Raising a lower bound with batches of operators: one C≡N bond and one lone pair of acrylonitrile with its C3–N bond stretched to 1.35 Å

Acrylonitrile (C₃H₃N, SMILES C=CC#N, with its heavy atoms numbered from the left), with its C3–N bond stretched from 1.15 to 1.35 Å. It lies in the xy plane. We keep 8 electrons in 7 localized RHF/6-31G* orbitals, and freeze the other 20. Filled in the mean field: 1 = sp(N), 2 = σ(C3–N), 3 = π(C3–N), 4 = πz(C3–N). Empty: 5 = π*(C3–N), 6 = πz*(C3–N), 7 = σ*(C3–N).

Let a_p and b_p remove an up and a down electron from orbital p, and E_pq = a_p†a_q + b_p†b_q. Then H = Σ h_pq E_pq + ½ Σ (pq|rs) (E_pq E_rs − δ_qr E_ps) is defined by these rounded integrals, with h_pq = h_qp and (pq|rs) = (qp|rs) = (rs|pq). Any others are set to zero. That can drop small repulsion integrals, apart from their mean field, which we add to h. With that and the rounding, this H is only a model of the active space. Energies are in millihartree.
h11 = −4186, h22 = −4755, h33 = −3720, h44 = −3710, h55 = −3468, h66 = −3379, h77 = −3623, h12 = −255, h17 = 130, h27 = 417, h35 = 467, h46 = 461, h57 = 2
(11|11) = 758, (11|22) = 474, (11|33) = 471, (11|44) = 474, (11|55) = 477, (11|66) = 460, (11|77) = 526, (22|22) = 783, (22|33) = 549, (22|44) = 545, (22|55) = 545, (22|66) = 535, (22|77) = 720, (33|33) = 493, (33|44) = 452, (33|55) = 498, (33|66) = 454, (33|77) = 541, (44|44) = 488, (44|55) = 459, (44|66) = 485, (44|77) = 538, (55|55) = 535, (55|66) = 485, (55|77) = 559, (66|66) = 518, (66|77) = 548, (77|77) = 718
(12|12) = 13, (13|13) = 50, (14|14) = 52, (15|15) = 60, (16|16) = 56, (17|17) = 43, (23|23) = 67, (24|24) = 66, (25|25) = 28, (26|26) = 28, (27|27) = 167, (34|34) = 19, (35|35) = 157, (36|36) = 14, (37|37) = 32, (45|45) = 15, (46|46) = 150, (47|47) = 32, (56|56) = 21, (57|57) = 44, (67|67) = 44
(11|12) = 5, (11|17) = 61, (11|27) = −132, (11|35) = −179, (11|46) = −176, (22|12) = 12, (22|17) = −66, (22|27) = −31, (22|35) = −21, (22|46) = −21, (33|12) = 14, (33|17) = −31, (33|27) = −31, (33|35) = −39, (33|46) = −35, (44|12) = 14, (44|17) = −29, (44|27) = −36, (44|35) = −39, (44|46) = −45, (55|12) = 6, (55|17) = −29, (55|27) = −9, (55|35) = −11, (55|46) = −12, (66|12) = 5, (66|17) = −30, (66|27) = −3, (66|35) = −4, (66|46) = −4, (77|12) = 9, (77|17) = −46, (77|27) = −50, (77|35) = −38, (77|46) = −39
(12|17) = −12, (12|27) = −28, (12|35) = −23, (12|46) = −22, (13|15) = −53, (13|23) = 25, (13|25) = −16, (13|37) = −15, (13|57) = 15, (14|16) = −52, (14|24) = 26, (14|26) = −15, (14|47) = −16, (14|67) = 15, (15|23) = −34, (15|25) = 9, (15|37) = 9, (15|57) = −23, (16|24) = −33, (16|26) = 8, (16|47) = 9, (16|67) = −22, (17|27) = −15, (17|35) = −23, (17|46) = −23, (23|25) = 5, (23|57) = 50, (24|26) = 5, (24|67) = 49, (25|37) = 29, (25|57) = 6, (26|47) = 29, (26|67) = 7, (27|35) = 125, (27|46) = 122, (34|36) = −2, (34|45) = −3, (34|56) = 18, (35|46) = 124, (36|45) = 14, (37|57) = 2

E₀ is the lowest energy of this finite-basis H for 8 electrons with total spin 0. ⟨H⟩ is linear in the moments γ_pq = ⟨E_pq⟩ and Γ(pq|rs) = ⟨E_pq E_rs⟩ − δ_qr γ_ps, the spin-free one- and two-electron reduced density matrices (RDMs). As H is real, we can take the state to be real, with γ_pq = γ_qp and Γ(pq|rs) = Γ(rs|pq) = Γ(qp|sr). Minimizing ⟨H⟩ over all values of the moments that meet a chosen set of necessary conditions is a semidefinite program, and gives a lower bound (the variational 2-RDM method, or bootstrap).

Our operators are the excitations E_pq, the triplet excitations M_pq = √6 b_p†a_q, the singlet pairs S_pq = b_q a_p + b_p a_q, the triplet pairs T_pq = √6 a_q a_p, the hole pairs S† and T†, and c_p = √2 a_p and c†. The square roots only clear fractions. Averaging a state over all directions of its spin leaves γ and Γ unchanged, so we always do so, for trial states too. Then γ and Γ determine the averages of our operators' products.

The N-representability conditions that we impose are:
- Sum rules, two for the number of electrons and one for the total spin: Σ γ_pp = 8, Σ_r Γ(pq|rr) = 7γ_pq and Σ_r Γ(pr|rq) = −2γ_pq.
- Box bounds: 0 ≤ γ_pp ≤ 2, 0 ≤ Γ(pp|qq) ≤ 4, and any other γ is within ±1 and Γ within ±2.
- ⟨A†A⟩ ≥ 0 for each single operator A above.
- The square O†O has ⟨O†O⟩ ≥ 0 for every real combination O of the operators in a chosen basis, so that their moment matrix ⟨A†B⟩ is positive semidefinite. It has a block for each type of operator, and the constant 1 counts as type E. Complete blocks give the P (S, T), Q (S†, T†) and G (E, M) conditions.

This H is small enough to diagonalize, so we do that first. To make a trial state, we take the main kets of the exact lowest state, and optimize and round their amplitudes. This trial state, which we don't normalize, gives an upper bound. In its kets, pq creates the singlet pair a_p†b_q† + a_q†b_p†, and pp creates a_p†b_p†.
ψ = 500|11 22 33 44⟩ − 80|11 22 44 55⟩ − 73|11 22 33 66⟩ − 30|11 33 44 77⟩ − 26|11 22 35 46⟩ + 24|11 22 55 66⟩ + 21|11 22 34 56⟩ − 17|22 33 44 55⟩ − 17|22 33 44 66⟩ + 14|11 23 44 57⟩ + 14|11 24 33 67⟩ + 13|11 22 33 46⟩ − 13|11 27 35 44⟩ − 12|11 27 33 46⟩ − 9|11 22 33 77⟩ − 9|11 22 44 77⟩ − 8|11 22 33 55⟩ + 8|11 44 55 77⟩ − 7|11 22 44 66⟩ + 7|11 33 66 77⟩ + 7|17 22 33 46⟩ + 7|17 22 35 44⟩ − 7|22 33 44 77⟩ + 6|11 27 35 66⟩ + 6|11 27 46 55⟩ − 6|11 33 44 55⟩ − 6|11 33 44 66⟩ − 5|12 33 44 77⟩ + 4|11 35 46 77⟩ − 4|11 55 66 77⟩ + 4|22 33 46 55⟩ + 4|22 35 44 66⟩ − 3|11 23 57 66⟩ − 3|11 24 55 67⟩ − 3|11 27 33 44⟩ − 3|17 22 35 66⟩ − 3|17 22 46 55⟩ + |12 35 46 77⟩
Its energy is U ≈ −19036.323, and its correlation energy, counted from its first ket, is 142. The orbitals hold 1.99, 1.97, 1.91, 1.92, 0.09, 0.08 and 0.03 electrons, each rounded separately. By the gap we mean U minus the lower bound, and by a gain or loss a rise or fall of the lower bound. We also solve with complete blocks beforehand, and use that bound and E₀ to judge our progress and decide when to stop.

We start from 67 operators, and add 13 by a quick search that, after each solve, takes the candidate with the highest estimated gain per operator. That gives this basis:
Complete blocks: c, c†
Block E: 1, E11, E17, E22, E27, E33, E35, E44, E46, E53, E55, E64, E66, E72, E77
Block M: M11, M17, M21, M22, M27, M33, M35, M44, M46, M53, M55, M64, M66, M72, M77
Block S: S11, S22, S27, S33, S35, S44, S46, S55, S66, S77
Block S†: S11†, S12†, S17†, S22†, S27†, S33†, S35†, S44†, S46†, S55†, S66†, S77†
Block T: T27, T35, T46
Block T†: T12†, T15†, T16†, T17†, T23†, T24†, T27†, T35†, T37†, T46†, T47†
The bound is then −19172.3.

For a large molecule, one solve for each operator is too slow, so here we add batches of up to 8. A candidate is an operator or small group that would give its block a negative eigenvalue at the minimizer, and its square is that of the lowest eigenvector. In each round we shortlist up to 80 candidates, by cheap estimates that use ψ. Choices are made before rounding, and ties or very near ties are broken arbitrarily. Gains, losses and computed bounds follow from the rounded gaps, so a very small gain or loss shows as zero. Moments, matrix entries, weights and other diagnostics are each rounded from unrounded values, so they can disagree in the last digits, or show as zero when small. Numbers are computed in floating point unless they are called proved. Proved bounds are rounded outwards, and the windows between them come from the printed numbers, as do percentages. By the minimizer we mean the optimal moments, taken near their analytic centre if they aren't unique.

If a square averages to −v at the minimizer, forcing it up to zero should raise the bound by about kv²/2, where k is its stiffness. A new operator often gains more than that, since it allows other squares too. One extra solve gives the stiffness of every square: 1/k = gᵀ(∇²Φ)⁻¹g, where g is the gradient of that average with respect to the independent moments, and Φ = −μ Σ log det is the interior-point solver's barrier, summed over the blocks and scalar inequalities, at the central path's point with μ = gap/200.

Candidates can overlap, if they push the minimizer the same way. With C_ij = g_iᵀ(∇²Φ)⁻¹g_j, the overlap of two is C_ij/√(C_ii C_jj), and a batch's joint estimate is the maximum of w·v − wᵀCw/2 over weights w ≥ 0. We fill batches in several ways: by violation per operator, by estimate per operator, by whatever adds most to the joint estimate per operator, and by estimate within each of the two most promising blocks, if that gives a full batch that is new. To offset the factors √6, we divide the violations in blocks M, T and T† by 3 before comparing them. We then solve again for each batch and keep the best. The gains of single candidates and pairs are shown only for comparison, and the pairs are mostly those with the lowest and highest overlaps.

The dual solution is a certificate: it writes ⟨H⟩ as the bound plus nonnegative terms, such as weighted squares. A term's slack is its value in ψ, so the slacks add up to the gap and show where the bound, or ψ, falls short. In a tight certificate, an operator's square can therefore have a large weight only if the operator nearly annihilates ψ. A certificate's split into squares isn't unique, so squares that we quote in different places can come from different splits.

Round 1. The gap is 136.0.
Slack in each block or other part of the certificate, leaving out any that rounds to zero: box bounds 50, E 19, M 46, S 3, S† 15, T† 3.
Terms with most slack, taking at most one from each block: the square of M27 − 0.89 M21 + 0.44 M22 + 0.4 M44 + … with weight 108 has 29; 12(2 − Γ(12|35)) has 24; 11(2 − Γ(12|46)) has 22.
The off-diagonal moments that lower the minimizer's energy most, relative to ψ, are Γ(12|35) = 2 (0.00 in ψ; coefficient −46 in ⟨H⟩, counting every term with this moment), Γ(12|46) = 2 (0.00 in ψ; coefficient −44 in ⟨H⟩), Γ(12|33) = −1.97 (0.01 in ψ; coefficient 28 in ⟨H⟩) and Γ(14|42) = −1.02 (−0.01 in ψ; coefficient 52 in ⟨H⟩).
The candidates in any of the batches:
add | lowest eigenvector of the enlarged matrix | eigenvalue −v | eigenvector's square in ψ | k | kv²/2 | gain
E12 | 0.7 E12 − 0.3 E66 + 0.3 E33 − 0.3 E44 + … | −4.7 | 0.17 | 1.0 | 11 | 65.6
E16, E24 | 0.7 E24 + 0.7 E16 | −0.89 | 0.016 | 320 | 127 | 19.3
E21 | 0.7 E21 − 0.3 E66 + 0.3 E33 − 0.3 E44 + … | −4.8 | 0.02 | 1.2 | 14 | 61.8
M12 | 0.7 M12 + 0.5 M35 + 0.4 M46 − 0.1 M53 + … | −0.63 | 0.025 | 59 | 12 | 19.1
M15, M23 | 0.7 M15 + 0.7 M23 + … | −3.0 | 0.03 | 18 | 81 | 24.0
M16, M24 | 0.7 M16 + 0.7 M24 | −3.0 | 0.03 | 58 | 261 | 22.2
M25 | 0.7 M27 + 0.6 M25 + 0.3 M55 − 0.2 M22 + … | −0.14 | 0.045 | 0.073 | <0.1 | 0.0
M32 | 0.9 M35 + 0.2 M11 − 0.2 M46 − 0.1 M32 + … | −0.0053 | 0.11 | 1.4 | <0.1 | 0.0
M57 | 0.7 M57 − 0.5 M77 + 0.3 M55 + 0.2 M27 + … | −0.22 | 0.048 | 0.046 | <0.1 | 0.0
M71 | 0.6 M21 − 0.6 M27 + 0.4 M17 − 0.04 M71 + … | −0.0077 | 0.10 | 680 | <0.1 | 0.5
S13†, S15†, S23†, S25† | 0.6 S13† − 0.6 S25† + 0.4 S23† − 0.4 S15† + … | −1.8 | 0.01 | 10 | 16 | 32.8
S13†, S25† | 0.7 S13† − 0.7 S25† − 0.04 S22† + 0.03 S27† + … | −1.1 | 0.01 | 10 | 6.1 | 25.7
S14†, S26† | 0.7 S14† − 0.7 S26† | −1.1 | 0.01 | 300 | 182 | 23.5
S37† | 0.9 S35† − 0.3 S37† + 0.2 S27† + 0.1 S12† + … | −0.016 | 0.057 | 0.64 | <0.1 | 0.0
S57† | 0.6 S33† + 0.5 S11† + 0.4 S22† − 0.017 S57† + … | −0.00054 | 0.020 | 80 | <0.1 | 0.0
T13† | 0.7 T13† + 0.7 T23† + 0.03 T37† + … | −2.9 | <0.01 | 0.44 | 1.9 | 2.3
T14† | 0.7 T14† − 0.7 T24† + 0.03 T16† + … | −2.9 | 0.01 | 0.50 | 2.1 | 2.2
T25† | 0.7 T25† + 0.7 T15† − 0.06 T27† + 0.04 T37† + … | −3.0 | 0.02 | 0.44 | 2.0 | 3.6
T26† | 0.7 T26† − 0.7 T16† + 0.08 T47† + … | −2.9 | 0.04 | 0.51 | 2.1 | 3.5
Some pairs of them:
one | other | overlap | gain from both
E12 | E21 | 1.00 | 68.2
E12 | S13†, S15†, S23†, S25† | 0.84 | 68.6
E12 | S37† | 0.00 | 65.6
T13† | T25† | −0.38 | 28.8
The batches:
filled by | candidates | sum of estimates | joint estimate | gain
most violated | E21; E12; T25†; T13†; T26†; T14†; S13†, S25† | 39.2 | 20 | 77.3
highest estimates | M16, M24; S14†, S26†; E16, E24; M15, M23 | 651 | 365 | 48.8
best joint estimate | M16, M24; M15, M23; E21; M32; E16, E24 | 483 | 381 | 63.9
block M only | M16, M24; M15, M23; M12; M71; M57; M25 | 354 | 345 | 69.5
block S† only | S14†, S26†; S13†, S15†, S23†, S25†; S37†; S57† | 198 | 187 | 62.6
We keep E12, E21, S13†, S25†, T13†, T14†, T25† and T26†. Since E21 puts an electron into the nearly full σ(C3–N), it nearly annihilates ψ, and its square averages to only 0.026 there. The new certificate has E21 in the square of E22 + 0.92 E77 − 0.39 E21 + 0.23 E53 − 2.53 + …, with weight 206, and its cross terms with E21 supply −38 of the coefficient −46 of Γ(12|53) in ⟨H⟩.

Round 2. The gap is 58.7.
Slack by part: single operators 2, E 12, M 25, S 4, S† 11, T† 5.
Terms with most slack: the square of M27 + 0.35 M77 + 0.33 M17 − 0.18 M66 + … with weight 126 has 12; the square of E27 + 0.74 E35 + 0.72 E46 − 3.07 + … with weight 209 has 9.
Off the diagonal, the energy is lowered most by Γ(11|35) = 0.04 (−0.01 in ψ; coefficient −358 in ⟨H⟩), Γ(35|46) = −0.36 (−0.29 in ψ; coefficient 248 in ⟨H⟩) and Γ(27|35) = −0.24 (−0.17 in ψ; coefficient 250 in ⟨H⟩).
The candidates in any of the batches:
add | eigenvector | −v | in ψ | k | kv²/2 | gain
E34, E56 | 0.7 E56 + 0.7 E34 | −0.15 | 0.003 | 440 | 5.0 | 12.6
E42, E67 | 0.8 E67 + 0.6 E42 | −0.078 | 0.0055 | 1400 | 4.3 | 7.4
E43, E65 | 0.7 E43 + 0.7 E65 | −0.15 | 0.003 | 440 | 5.0 | 12.4
E57 | 0.7 E57 − 0.4 E44 + 0.4 E55 + 0.3 E33 + … | −0.15 | 0.027 | 0.24 | <0.1 | 0.0
E71 | 0.5 E46 + 0.5 E27 − 0.4 E17 − 0.06 E71 + … | −0.0063 | 0.013 | 15000 | 0.3 | 1.8
S12 | 0.9 S77 + 0.4 S27 + 0.2 S66 − 0.07 S12 + … | −0.0090 | 0.056 | 2600 | 0.1 | 0.5
S17 | 0.7 S17 − 0.5 S55 − 0.5 S66 − 0.1 S27 + … | −0.15 | 0.028 | 100 | 1.1 | 2.0
S24, S67 | S67 + 0.2 S24 | −0.088 | 0.037 | 490 | 1.9 | 2.6
S25 | 0.8 S27 + 0.5 S25 − 0.2 S55 − 0.1 S77 + … | −0.046 | 0.041 | 20 | <0.1 | 0.2
S34, S56 | 0.9 S56 + 0.3 S34 | −0.24 | 0.078 | 200 | 5.8 | 5.9
S57 | 0.7 S57 + 0.6 S77 + 0.3 S55 + 0.1 S33 + … | −0.12 | 0.030 | 0.063 | <0.1 | 0.0
S15† | 0.7 S15† − 0.6 S11† − 0.3 S17† + 0.3 S12† + … | −0.12 | 0.009 | 0.065 | <0.1 | 0.3
S34†, S56† | 0.9 S34† + 0.3 S56† | −0.25 | 0.080 | 290 | 9.1 | 7.0
Some pairs of them:
one | other | overlap | gain from both
E34, E56 | E43, E65 | 0.92 | 13.8
E57 | S57 | 0.44 | 0.0
S17 | S34, S56 | −0.22 | 7.9
S34, S56 | S34†, S56† | 0.69 | 7.0
The batches:
filled by | candidates | sum of estimates | joint estimate | gain
most violated | E57; S17; S34†, S56†; S34, S56; S57; S15† | 16.0 | 11 | 9.5
highest estimates | S34†, S56†; S34, S56; E34, E56; E43, E65 | 24.9 | 13 | 15.4
best joint estimate | S34†, S56†; E34, E56; E71; S17; E42, E67 | 19.8 | 20 | 22.9
block S only | S34, S56; S17; S24, S67; S12; S25; S57 | 8.9 | 11 | 10.5
block E only | E34, E56; E43, E65; E42, E67; E71; E57 | 14.6 | 10 | 19.9
We keep E34, E42, E56, E67, E71, S17, S34† and S56†.

Round 3. The gap is 35.8.
Slack by part: single operators 1.3, E 8.2, M 13.7, S 2.9, S† 7.0, T† 2.5, c 0.2.
Terms with most slack: the square of M27 + 0.53 M17 + 0.21 M44 + 0.2 M33 + … with weight 129 has 7; the square of E27 + 0.75 E35 + 0.72 E46 − 2.66 + … with weight 226 has 4.3; the square of S27† + 0.72 S17† − 0.71 S11† − 0.48 S12† + … with weight 120 has 3.4.
Off the diagonal, the energy is lowered most by γ27 = −0.043 (−0.014 in ψ; coefficient 834 in ⟨H⟩), Γ(11|35) = 0.04 (−0.01 in ψ; coefficient −358 in ⟨H⟩) and Γ(27|46) = −0.22 (−0.16 in ψ; coefficient 244 in ⟨H⟩).
The candidates in any of the batches:
add | eigenvector | −v | in ψ | k | kv²/2 | gain
E15 | 0.7 E15 + 0.3 E77 − 0.3 E44 + 0.2 E22 + … | −0.070 | 0.011 | 0.14 | <0.1 | 0.0
E24 | 0.7 E67 + 0.6 E42 − 0.3 E24 + … | −0.0030 | 0.0092 | 1600 | <0.1 | 0.1
E25 | 0.7 E25 + 0.4 E44 − 0.3 E77 − 0.3 E55 + … | −0.066 | 0.013 | 0.14 | <0.1 | 0.0
E36 | 0.7 E36 − 0.5 E34 − 0.5 E56 | −0.0060 | 0.0050 | 310 | <0.1 | 0.0
E41 | 0.8 E67 + 0.6 E42 + 0.2 E41 | −0.0035 | 0.012 | 7200 | <0.1 | 0.2
E47, E61 | 0.8 E47 − 0.5 E67 − 0.3 E42 + 0.09 E61 | −0.029 | 0.015 | 1200 | 0.5 | 1.4
E54 | 0.7 E56 + 0.7 E34 − 0.013 E54 | −0.00032 | 0.0027 | 18000 | <0.1 | 0.0
E57 | 0.7 E57 − 0.4 E44 + 0.4 E55 + 0.3 E33 + … | −0.12 | 0.029 | 0.14 | <0.1 | 0.0
E62 | 0.8 E67 + 0.6 E42 + 0.04 E62 | −0.0035 | 0.0066 | 24000 | 0.1 | 0.4
E75 | 0.6 E75 + 0.5 E77 − 0.4 E44 + 0.3 E22 + … | −0.095 | 0.046 | 0.15 | <0.1 | 0.0
M12 | 0.7 M12 + 0.5 M21 − 0.3 M33 + 0.3 M66 + … | −0.11 | 0.045 | 250 | 1.5 | 2.4
M15 | 0.7 M15 + 0.6 M11 − 0.4 M55 + 0.3 M17 + … | −0.13 | 0.016 | 0.011 | <0.1 | 0.0
M25 | 0.7 M25 + 0.6 M55 − 0.3 M11 − 0.1 M33 + … | −0.20 | 0.059 | 0.10 | <0.1 | 0.0
M47, M62 | M47 − 0.09 M62 | −0.037 | 0.013 | 430 | 0.3 | 0.3
M52 | 0.7 M22 − 0.4 M46 − 0.3 M33 + 0.03 M52 + … | −0.0059 | 0.057 | 9.3 | <0.1 | 0.0
M57 | 0.6 M57 − 0.5 M77 + 0.4 M55 − 0.3 M17 + … | −0.16 | 0.053 | 0.014 | <0.1 | 0.0
M71 | 0.5 M46 + 0.4 M77 + 0.3 M17 − 0.06 M71 + … | −0.017 | 0.060 | 230 | <0.1 | 0.1
S25 | 0.7 S55 − 0.6 S25 − 0.4 S27 − 0.2 S17 + … | −0.086 | 0.046 | 1.3 | <0.1 | 0.1
S57 | 0.7 S57 + 0.5 S77 + 0.4 S55 + 0.1 S33 + … | −0.10 | 0.021 | 0.043 | <0.1 | 0.0
S15† | 0.7 S15† − 0.5 S11† + 0.3 S12† − 0.2 S17† + … | −0.10 | 0.008 | 0.040 | <0.1 | 0.0
T25 | 0.9 T27 + 0.5 T25 + … | −0.11 | 0.069 | 20 | 0.1 | 0.2
T37 | 0.8 T35 + 0.6 T37 − 0.03 T46 + … | −0.16 | 0.040 | 8.4 | 0.1 | 0.1
T67† | 0.6 T14† − 0.5 T24† + 0.4 T26† + 0.07 T67† + … | −0.024 | 0.013 | 1300 | 0.4 | 0.9
Some pairs of them:
one | other | overlap | gain from both
E36 | M25 | 0.00 | 0.0
E57 | M57 | −0.43 | 0.2
E75 | S57 | 0.76 | 0.2
M15 | S15† | 0.80 | 0.0
The batches:
filled by | candidates | sum of estimates | joint estimate | gain
most violated | E57; S15†; S57; E75; S25; E15; M25; E25 | 0.0 | <0.1 | 0.4
highest estimates | M12; T67†; E47, E61; M47, M62; E62; T25 | 2.9 | 2.6 | 4.8
best joint estimate | M12; T67†; M47, M62; E47, E61; T37; E62 | 2.9 | 2.6 | 4.8
block M only | M12; M47, M62; M71; M25; M57; M52; M15 | 1.8 | 1.8 | 2.8
block E only | E47, E61; E62; E41; E24; E36; E57; E54 | 0.6 | 0.6 | 2.0
We keep E47, E61, E62, M12, M47, M62, T25 and T67†.

Round 4. The gap is 31.0.
The candidates in any of the batches:
add | eigenvector | −v | in ψ | k | kv²/2 | gain
E16 | 0.6 E16 − 0.6 E67 − 0.5 E42 − 0.3 E47 + … | −0.011 | 0.0037 | 63 | <0.1 | 0.2
E23, E75 | 0.7 E23 + 0.6 E75 + 0.2 E77 − 0.2 E44 + … | −0.065 | 0.0074 | 0.31 | <0.1 | 5.3
E25 | 0.6 E27 + 0.6 E25 + 0.3 E66 + 0.2 E44 + … | −0.0025 | 0.0030 | 0.38 | <0.1 | 0.0
E26 | 0.8 E26 + 0.5 E47 + 0.08 E42 + 0.07 E62 + … | −0.015 | 0.0089 | 12 | <0.1 | 0.4
E32, E57 | 0.8 E57 + 0.5 E32 − 0.2 E44 + 0.2 E55 + … | −0.071 | 0.0051 | 0.33 | <0.1 | 6.3
E41 | 0.7 E67 + 0.6 E42 + 0.3 E47 + 0.08 E41 + … | −0.00052 | 0.0064 | 16000 | <0.1 | 0.0
E43 | 0.7 E56 + 0.7 E34 − 0.2 E43 − 0.06 E47 + … | −0.0038 | 0.0054 | 130 | <0.1 | 0.1
E74 | E47 + 0.09 E74 + 0.04 E42 + 0.04 E61 + … | −0.014 | 0.013 | 3800 | 0.4 | 0.8
E76 | 0.8 E67 + 0.6 E42 − 0.2 E76 − 0.08 E47 + … | −0.0038 | 0.0056 | 120 | <0.1 | 0.3
M16 | M47 + 0.3 M16 − 0.08 M62 | −0.0041 | 0.0085 | 490 | <0.1 | 0.0
M24 | M47 − 0.1 M24 − 0.08 M62 | −0.0011 | 0.011 | 1700 | <0.1 | 0.0
M25, M73 | M25 − 0.1 M73 + 0.1 M55 − 0.04 M44 + … | −0.055 | 0.019 | 1.0 | <0.1 | 1.0
M26 | 0.7 M47 + 0.7 M26 − 0.1 M62 | −0.0077 | 0.036 | 180 | <0.1 | 0.0
M41 | M47 − 0.08 M62 + 0.08 M41 | −0.0018 | 0.013 | 1400 | <0.1 | 0.0
M71 | 0.6 M35 − 0.5 M27 + 0.5 M17 − 0.03 M71 + … | −0.0056 | 0.019 | 1000 | <0.1 | 0.1
M74 | M47 − 0.09 M74 − 0.08 M62 | −0.042 | 0.036 | 450 | 0.4 | 0.6
S12 | 0.8 S77 − 0.4 S17 + 0.3 S55 − 0.05 S12 + … | −0.0045 | 0.034 | 7500 | 0.1 | 0.2
S23, S57 | 0.9 S57 + 0.2 S77 + 0.2 S23 + 0.2 S55 + … | −0.093 | 0.028 | 0.10 | <0.1 | 2.8
S23†, S57† | S23† + 0.2 S57† + 0.07 S13† + 0.07 S25† + … | −0.084 | 0.029 | 18 | 0.1 | 3.9
T37 | 0.6 T37 + 0.5 T35 + 0.4 T27 + 0.4 T25 + … | −0.055 | 0.022 | 8.2 | <0.1 | 0.0
T57† | 0.7 T13† + 0.6 T25† + 0.3 T37† + 0.03 T57† + … | −0.0051 | 0.0089 | 1400 | <0.1 | 0.1
Some pairs of them:
one | other | overlap | gain from both
E26 | M25, M73 | −0.41 | 1.4
E74 | M74 | 0.74 | 0.9
M24 | M41 | 0.80 | 0.0
M24 | T37 | 0.00 | 0.0
The batches:
filled by | candidates | sum of estimates | joint estimate | gain
most violated | S23, S57; S23†, S57†; E32, E57; E23, E75 | 0.1 | 0.1 | 8.1
highest estimates | M74; E74; S12; S23†, S57†; T57†; M71; T37 | 1.0 | 0.6 | 5.2
best joint estimate | M74; S12; E74; S23†, S57†; T57†; T37; E25 | 1.0 | 0.6 | 5.1
block M only | M74; M71; M26; M16; M41; M24; M25, M73 | 0.4 | 0.4 | 2.5
block E only | E74; E16; E41; E26; E43; E76; E32, E57 | 0.4 | 0.4 | 8.3
We keep E16, E26, E32, E41, E43, E57, E74 and E76.

Round 5. The gap is 22.72.
Slack by part: single operators 1.2, E 7.7, M 5.1, S 1.5, S† 4.9, T 0.1, T† 2.2.
Terms with most slack: the square of E27 + 0.76 E35 + 0.75 E46 − 2.89 + … with weight 225 has 3.7; the square of M27 + 0.96 M17 + 0.56 M44 + 0.56 M33 + … with weight 64 has 2.8; the square of S27† + 0.65 S17† + 0.46 S35† − 0.41 S11† + … with weight 91 has 2.3.
Off the diagonal, the energy is lowered most by Γ(11|35) = 0.05 (−0.01 in ψ; coefficient −358 in ⟨H⟩), Γ(35|46) = −0.36 (−0.29 in ψ; coefficient 248 in ⟨H⟩), γ46 = 0.023 (0.040 in ψ; coefficient 922 in ⟨H⟩) and γ27 = −0.027 (−0.014 in ψ; coefficient 834 in ⟨H⟩).
The candidates in any of the batches:
add | eigenvector | −v | in ψ | k | kv²/2 | gain
E13 | 0.7 E13 + 0.4 E22 + 0.4 E77 − 0.3 E66 + … | −0.062 | 0.0053 | 0.21 | <0.01 | 0.03
E23 | 0.6 E23 + 0.4 E21 − 0.4 E22 + 0.3 E33 + … | −0.029 | 0.017 | 21 | 0.01 | 0.07
E31 | 0.5 E22 + 0.5 E31 + 0.4 E77 − 0.4 E66 + … | −0.036 | 0.024 | 0.31 | <0.01 | 0.05
E36 | 0.7 E36 − 0.5 E26 + 0.3 E47 + 0.2 E16 + … | −0.041 | 0.0060 | 1.0 | <0.01 | 0.05
E37 | 0.7 E37 + 0.5 E27 − 0.4 E17 + 0.2 E35 + … | −0.081 | 0.0029 | 0.35 | <0.01 | 0.19
E45 | 0.7 E45 + 0.7 E47 − 0.1 E26 − 0.08 E43 + … | −0.038 | 0.0061 | 4.4 | <0.01 | 0.07
E75 | 0.5 E57 − 0.4 E77 − 0.4 E22 − 0.3 E75 + … | −0.011 | 0.011 | 580 | 0.04 | 0.41
M14 | M47 + 0.3 M14 − 0.07 M62 | −0.0035 | 0.010 | 560 | <0.01 | 0.01
M23 | 0.7 M23 − 0.4 M77 − 0.4 M21 − 0.2 M35 + … | −0.082 | 0.065 | 1.8 | 0.01 | 0.00
M24 | M47 − 0.1 M24 − 0.08 M62 | −0.0021 | 0.010 | 700 | <0.01 | 0.01
M26, M74 | 0.9 M26 + 0.5 M47 − 0.08 M74 − 0.07 M62 | −0.052 | 0.010 | 210 | 0.28 | 0.39
M32 | 0.5 M12 − 0.5 M32 − 0.4 M22 + 0.3 M33 + … | −0.063 | 0.10 | 2.0 | <0.01 | 0.00
M57 | 0.6 M57 − 0.5 M44 + 0.4 M55 + 0.3 M11 + … | −0.053 | 0.058 | 0.18 | <0.01 | 0.00
M71 | 0.6 M35 − 0.4 M46 + 0.4 M17 − 0.03 M71 + … | −0.0058 | 0.027 | 200 | <0.01 | 0.06
M75 | 0.5 M44 − 0.5 M77 + 0.4 M33 − 0.3 M75 + … | −0.022 | 0.049 | 12 | <0.01 | 0.00
S12 | 0.7 S77 + 0.5 S55 − 0.3 S17 − 0.06 S12 + … | −0.0067 | 0.022 | 4400 | 0.10 | 0.27
S37 | 0.6 S37 + 0.5 S27 + 0.5 S35 + 0.2 S46 + … | −0.049 | 0.028 | 0.36 | <0.01 | 0.00
S57 | 0.6 S57 + 0.6 S77 − 0.5 S55 + 0.3 S17 + … | −0.012 | 0.017 | 0.52 | <0.01 | 0.00
S23† | 0.7 S23† + 0.6 S12† + 0.3 S33† − 0.2 S22† + … | −0.10 | 0.012 | 2.5 | 0.01 | 0.16
S37† | 0.7 S27† + 0.5 S37† + 0.4 S35† + 0.2 S46† + … | −0.038 | 0.038 | 1.8 | <0.01 | 0.00
S45† | 0.9 S34† − 0.3 S45† + 0.1 S56† | −0.0089 | 0.0062 | 800 | 0.03 | 0.11
T57† | 0.7 T13† + 0.5 T25† − 0.4 T23† + 0.05 T57† + … | −0.014 | 0.010 | 760 | 0.07 | 0.35
Some pairs of them:
one | other | overlap | gain from both
E13 | E31 | 0.99 | 0.08
M14 | M24 | 0.92 | 0.02
M26, M74 | S37 | 0.00 | 0.39
M57 | S57 | −0.82 | 0.00
The batches:
filled by | candidates | sum of estimates | joint estimate | gain
most violated | S23†; E37; E13; S37; E36; S37†; E45; E31 | 0.01 | 0.02 | 0.97
highest estimates | M26, M74; S12; T57†; E75; S45†; S23†; E23 | 0.54 | 0.54 | 1.98
best joint estimate | M26, M74; S12; T57†; E75; S45†; M57; S57 | 0.52 | 0.57 | 1.66
block M only | M26, M74; M23; M32; M14; M71; M75; M24 | 0.29 | 0.30 | 0.56
We keep E23, E75, M26, M74, S12, S23†, S45† and T57†. The new certificate has E75 in the square of E23 + 0.68 E75 − 0.65 E57 − 0.4 E32 + …, with weight 34, and its cross terms with E75 supply 46 of the coefficient 100 of Γ(23|57) in ⟨H⟩.

Round 6. The gap is 20.74.
The candidates in any of the batches:
add | eigenvector | −v | in ψ | k | kv²/2 | gain
E14 | 0.7 E14 + 0.6 E34 + 0.3 E56 − 0.2 E41 + … | −0.060 | 0.010 | 0.21 | <0.01 | 0.27
E15 | 0.7 E15 + 0.4 E77 − 0.3 E66 − 0.3 E35 + … | −0.078 | 0.0067 | 0.20 | <0.01 | 0.48
E25 | 0.7 E25 − 0.4 E55 − 0.3 E33 + 0.3 E35 + … | −0.049 | 0.0051 | 1.9 | <0.01 | 0.19
E37 | 0.7 E37 − 0.4 E55 − 0.3 E17 + 0.3 E44 + … | −0.087 | 0.0088 | 0.18 | <0.01 | 0.10
E52 | 0.6 E17 + 0.5 E35 + 0.3 E66 + 0.04 E52 + … | −0.0030 | 0.0089 | 40 | <0.01 | 0.02
M13 | 0.7 M13 − 0.5 M44 + 0.3 M77 − 0.2 M33 + … | −0.16 | 0.045 | 0.053 | <0.01 | 0.00
M14 | 0.7 M26 + 0.6 M47 + 0.3 M14 − 0.06 M74 + … | −0.0048 | 0.0062 | 680 | 0.01 | 0.04
M16 | 0.9 M26 + 0.5 M16 + 0.2 M47 − 0.06 M74 + … | −0.011 | 0.0055 | 440 | 0.03 | 0.05
M24 | 0.7 M26 + 0.6 M47 − 0.2 M24 − 0.07 M74 + … | −0.0047 | 0.0073 | 850 | 0.01 | 0.05
M25 | 0.7 M25 + 0.5 M55 − 0.4 M11 − 0.2 M44 + … | −0.13 | 0.036 | 0.16 | <0.01 | 0.00
M32 | 0.6 M17 − 0.4 M35 − 0.3 M44 − 0.2 M32 + … | −0.010 | 0.035 | 23 | <0.01 | 0.00
M61 | 0.8 M26 + 0.6 M47 − 0.07 M74 + 0.017 M61 + … | −0.0016 | 0.0050 | 1100 | <0.01 | 0.02
M75 | 0.8 M35 + 0.4 M75 − 0.3 M46 + 0.2 M21 + … | −0.046 | 0.051 | 0.87 | <0.01 | 0.00
S13 | 0.6 S66 − 0.5 S55 + 0.5 S77 + 0.05 S13 + … | −0.0049 | 0.020 | 210 | <0.01 | 0.00
S23 | 0.6 S66 + 0.5 S77 − 0.5 S55 − 0.05 S23 + … | −0.0052 | 0.020 | 230 | <0.01 | 0.00
S25 | 0.8 S55 − 0.5 S25 − 0.3 S17 − 0.3 S66 + … | −0.032 | 0.029 | 8.1 | <0.01 | 0.00
S57 | 0.7 S57 − 0.5 S35 + 0.5 S17 − 0.2 S55 + … | −0.085 | 0.027 | 0.69 | <0.01 | 0.00
S14† | 0.7 S14† + 0.7 S34† − 0.2 S45† + 0.09 S56† | −0.083 | 0.0029 | 0.075 | <0.01 | 0.00
S15† | 0.7 S15† + 0.5 S12† − 0.3 S35† − 0.2 S23† + … | −0.055 | 0.0091 | 0.049 | <0.01 | 0.40
S16† | 0.8 S34† − 0.5 S16† − 0.2 S45† + 0.1 S56† | −0.0044 | 0.0042 | 0.034 | <0.01 | 0.00
S24† | 0.8 S24† − 0.5 S34† + 0.4 S45† − 0.06 S56† | −0.029 | 0.015 | 0.14 | <0.01 | 0.00
S36† | S34† − 0.2 S45† − 0.1 S36† + 0.1 S56† | −0.0011 | 0.0052 | 1200 | <0.01 | 0.00
S37† | 0.6 S17† − 0.4 S37† − 0.4 S35† − 0.3 S12† + … | −0.026 | 0.028 | 0.084 | <0.01 | 0.00
S47† | 0.9 S34† + 0.3 S47† − 0.2 S45† + 0.1 S56† | −0.011 | 0.011 | 0.22 | <0.01 | 0.00
S57† | 0.9 S23† + 0.3 S13† + 0.2 S17† + 0.2 S57† + … | −0.044 | 0.017 | 30 | 0.03 | 1.11
T34† | 0.7 T34† − 0.7 T14† − 0.2 T26† − 0.1 T47† + … | −0.090 | 0.020 | 0.084 | <0.01 | 0.00
Some pairs of them:
one | other | overlap | gain from both
E15 | T34† | −0.10 | 0.48
M14 | M24 | 0.83 | 0.07
M24 | M61 | 0.80 | 0.06
S14† | T34† | −0.83 | 0.00
The batches:
filled by | candidates | sum of estimates | joint estimate | gain
most violated | E37; S57; S14†; E15; E14; S15†; M13; E25 | 0.00 | 0.01 | 2.14
highest estimates | S57†; M16; M24; M14; S25; S23; S13; S57 | 0.08 | 0.07 | 1.47
best joint estimate | S57†; M16; E52; M24; M25; S13; M32; T34† | 0.07 | 0.07 | 1.37
block M only | M16; M24; M14; M25; M61; M32; M75; M13 | 0.05 | 0.04 | 0.26
block S† only | S57†; S36†; S14†; S15†; S24†; S37†; S47†; S16† | 0.03 | 0.03 | 3.01
We keep S14†, S15†, S16†, S24†, S36†, S37†, S47† and S57†. To see why S23† and S57† go together, note that S23†|11 23 44 57⟩ = −2 S57†|11 22 33 44⟩ and S23†|11 27 35 44⟩ = S57†|11 22 33 44⟩. In ψ, |11 23 44 57⟩, |11 27 35 44⟩ and |11 22 33 44⟩ have amplitudes 14, −13 and 500, so they cancel in S23† + 0.082 S57†. Its square averages to 0.00094 in ψ, against 0.015 for S23† alone. The new certificate has S57† in the square of S23† + 0.6 S13† − 0.46 S15† + 0.12 S57† + …, with weight 52, and its cross terms with S57† supply 7.7 of the coefficient 18 of Γ(15|37) in ⟨H⟩.

Round 7. The gap is 17.73.
The candidates in any of the batches:
add | eigenvector | −v | in ψ | k | kv²/2 | gain
E14 | 0.6 E14 + 0.5 E67 + 0.4 E42 + 0.3 E26 + … | −0.0086 | 0.0028 | 31 | <0.01 | 0.13
E15 | 0.7 E15 − 0.4 E77 + 0.4 E66 − 0.2 E57 + … | −0.031 | 0.0079 | 3.7 | <0.01 | 0.48
E31 | 0.4 E66 + 0.4 E44 − 0.4 E27 − 0.1 E31 + … | −0.0020 | 0.0080 | 1200 | <0.01 | 0.00
E37 | 0.7 E37 + 0.5 E46 − 0.3 E66 + 0.3 E55 + … | −0.078 | 0.0085 | 2.7 | 0.01 | 0.03
E45 | 0.7 E45 − 0.6 E67 − 0.2 E42 + 0.06 E47 + … | −0.10 | 0.007 | 1.3 | 0.01 | 0.02
E52 | 0.7 E27 − 0.6 E57 − 0.3 E32 − 0.02 E52 + … | −0.00074 | 0.0029 | 5100 | <0.01 | 0.04
M24 | 0.7 M26 + 0.7 M47 − 0.2 M24 − 0.06 M74 + … | −0.0027 | 0.0062 | 1200 | <0.01 | 0.02
M57 | 0.7 M46 + 0.7 M57 + 0.2 M17 − 0.1 M64 + … | −0.18 | 0.031 | 0.32 | 0.01 | 0.00
S13 | 0.6 S55 + 0.6 S77 − 0.5 S17 + 0.002 S13 + … | −0.000010 | 0.014 | 12000 | <0.01 | 0.00
S15 | 0.6 S55 − 0.5 S66 − 0.4 S17 − 0.06 S15 + … | −0.00032 | 0.013 | 460 | <0.01 | 0.00
S25 | 0.7 S55 − 0.5 S17 + 0.2 S77 + 0.2 S25 + … | −0.0020 | 0.018 | 220 | <0.01 | 0.00
S34, S56 | S56 + 0.2 S34 | −0.016 | 0.0033 | 380 | 0.05 | 0.04
S36, S47 | 0.8 S47 + 0.6 S36 | −0.021 | 0.029 | 31 | 0.01 | 0.00
S37 | 0.9 S77 + 0.3 S37 − 0.2 S35 − 0.2 S27 + … | −0.0010 | 0.010 | 13 | <0.01 | 0.00
S47, S56 | 0.7 S47 − 0.7 S56 | −0.085 | 0.028 | 1.2 | <0.01 | 0.00
S57 | 0.7 S57 + 0.5 S35 − 0.4 S17 + 0.3 S27 + … | −0.033 | 0.026 | 13 | 0.01 | 0.00
S67† | S24† + 0.2 S14† − 0.1 S36† + 0.1 S67† + … | −0.024 | 0.0040 | 1200 | 0.35 | 0.80
Some pairs of them:
one | other | overlap | gain from both
E14 | M57 | 0.00 | 0.13
E45 | S47, S56 | 1.00 | 0.02
M57 | S47, S56 | 1.00 | 0.00
S15 | S34, S56 | −0.19 | 0.05
The batches:
filled by | candidates | sum of estimates | joint estimate | gain
most violated | E45; E37; M57; S47, S56; S57; E15; S67† | 0.39 | 0.33 | 1.35
highest estimates | S67†; S34, S56; E37; E45; S57; M57; M24 | 0.44 | 0.38 | 0.87
best joint estimate | S67†; S34, S56; E31; M24; E14; S13; E52 | 0.40 | 0.38 | 1.03
block S only | S34, S56; S57; S36, S47; S25; S15; S37 | 0.07 | 0.07 | 0.05
We keep E15, E37, E45, M57, S47, S56, S57 and S67†. Since E45 puts an electron into the nearly full πz(C3–N), it nearly annihilates ψ, and its square averages to only 0.0072 there. The new certificate has E45 in the square of E45 − 0.06 E34 + 0.03 E43 + …, with weight 33, and its cross terms with E45 supply −4.1 of the coefficient −6 of Γ(34|54) in ⟨H⟩.

Round 8. The gap is 16.38.
Terms with most slack: the square of E27 + 0.83 E46 + 0.83 E35 − 2.54 + … with weight 194 has 3.0; the square of S27† + 0.5 S35† + 0.49 S17† − 0.34 S12† + … with weight 87 has 2.6.
The candidates in any of the batches:
add | eigenvector | −v | in ψ | k | kv²/2 | gain
E13 | 0.6 E57 − 0.6 E13 + 0.3 E32 − 0.3 E23 + … | −0.0079 | 0.0036 | 170 | 0.01 | 0.27
E14 | 0.6 E14 − 0.4 E47 + 0.4 E26 + 0.3 E67 + … | −0.0052 | 0.0022 | 590 | 0.01 | 0.13
E24 | 0.7 E24 + 0.4 E76 − 0.3 E67 − 0.3 E16 + … | −0.015 | 0.0011 | 4.8 | <0.01 | 0.59
E25 | 0.7 E25 + 0.7 E37 + 0.07 E23 − 0.03 E15 + … | −0.015 | 0.0026 | 34 | <0.01 | 0.76
E36 | 0.7 E36 + 0.7 E45 − 0.09 E26 − 0.06 E34 + … | −0.017 | 0.0067 | 690 | 0.10 | 0.25
E51 | 0.8 E37 + 0.5 E15 − 0.2 E57 + 0.08 E51 + … | −0.010 | 0.0075 | 4200 | 0.21 | 0.54
E51, E73 | 0.8 E37 + 0.6 E15 − 0.1 E23 − 0.1 E75 + … | −0.022 | 0.012 | 1900 | 0.46 | 1.05
E52 | 0.8 E37 + 0.5 E57 + 0.3 E32 + 0.03 E52 + … | −0.0012 | 0.0039 | 34000 | 0.02 | 0.12
E54 | E45 − 0.1 E34 − 0.1 E56 + 0.05 E54 + … | −0.0040 | 0.0081 | 2400 | 0.02 | 0.08
E63 | E45 − 0.07 E34 − 0.04 E63 + … | −0.0033 | 0.0088 | 3800 | 0.02 | 0.10
E65 | 0.6 E65 + 0.5 E43 − 0.4 E56 − 0.4 E45 + … | −0.010 | 0.0028 | 10 | <0.01 | 0.07
E73 | 0.8 E37 + 0.5 E15 − 0.3 E23 + 0.08 E73 + … | −0.010 | 0.0090 | 4700 | 0.24 | 0.54
M14 | 0.8 M26 + 0.6 M47 + 0.2 M14 − 0.06 M74 + … | −0.0022 | 0.0053 | 810 | <0.01 | 0.02
M16, M24, M61, M76 | 0.6 M16 − 0.5 M26 − 0.4 M47 + 0.4 M24 + … | −0.013 | 0.010 | 330 | 0.03 | 0.06
M16, M61 | 0.7 M26 − 0.6 M16 + 0.4 M47 − 0.06 M74 + … | −0.0062 | 0.0053 | 330 | 0.01 | 0.02
M36, M45, M63 | 0.9 M45 − 0.4 M36 − 0.1 M63 − 0.04 M47 + … | −0.024 | 0.019 | 160 | 0.05 | 0.05
S23 | S57 + 0.1 S23 − 0.07 S55 + … | −0.0077 | 0.0032 | 1100 | 0.03 | 0.03
S34 | S56 + 0.2 S34 + … | −0.0055 | 0.0031 | 450 | 0.01 | 0.01
Some pairs of them:
one | other | overlap | gain from both
E14 | S23 | 0.02 | 0.14
E24 | E65 | 0.99 | 0.66
E51 | E73 | 0.72 | 1.05
S23 | S34 | −0.26 | 0.05
The batches:
filled by | candidates | sum of estimates | joint estimate | gain
most violated | E36; E25; E24; E51, E73; E65; E13; S23 | 0.60 | 0.59 | 4.67
highest estimates | E73; E51; E36; S23; E52; E63; E54; E14 | 0.65 | 0.43 | 1.94
best joint estimate | E73; E36; E51; E52; S23; S34; M16, M61 | 0.62 | 0.47 | 1.61
block E only | E73; E51; E36; E52; E63; E54; E14; E13 | 0.63 | 0.42 | 2.07
block M only | M36, M45, M63; M16, M24, M61, M76; M14 | 0.08 | 0.07 | 0.14
We keep E13, E24, E25, E36, E51, E65, E73 and S23.

With 64 operators added, the bound is −19048.03 and the gap is 11.71. We stop here, because little is left to gain in this way.

Gains from completing one block: E → 0.88; M → 0.33; S → 0.03; S† → 0.11; T → 0.00; T† → 0.03.
Completing every block, which gives all of P, Q and G, would leave a gap of 10.52. Adding the T1 and T2 conditions as well, ⟨O†O + OO†⟩ ≥ 0 for every cubic O, would leave 2.690.

The sum-of-squares certificate for the conditions that we chose, rounded to rational numbers and verified in exact arithmetic, proves E₀ ≥ −19048.03. These are some of its main squares:
weight | operator | slack
452 | E27 + 0.3 E35 + 0.3 E46 − 0.97 + … | 1.2
211 | S11† + 0.29 S12† + 0.14 S17† − 0.13 S35† + … | 0.7
145 | E46 + 0.47 E35 + 0.33 E22 − 1.5 + … | 1.3
111 | E35 + 0.26 E22 + 0.26 E66 − 1.05 + … | 0.9
101 | M77 + 0.91 M44 + 0.89 M66 + 0.87 M33 + … | 0.3
76 | M27 + 0.3 M35 + 0.27 M46 + 0.23 M17 + … | 0.4

With the trial state, we have proved −19048.03 ≤ E₀ ≤ −19036.32, a window of 11.71, or 8.2% of ψ's correlation energy. Our earlier diagonalization gave E₀ ≈ −19037.70, so the lower bound is off by 10.33 and the upper by 1.38.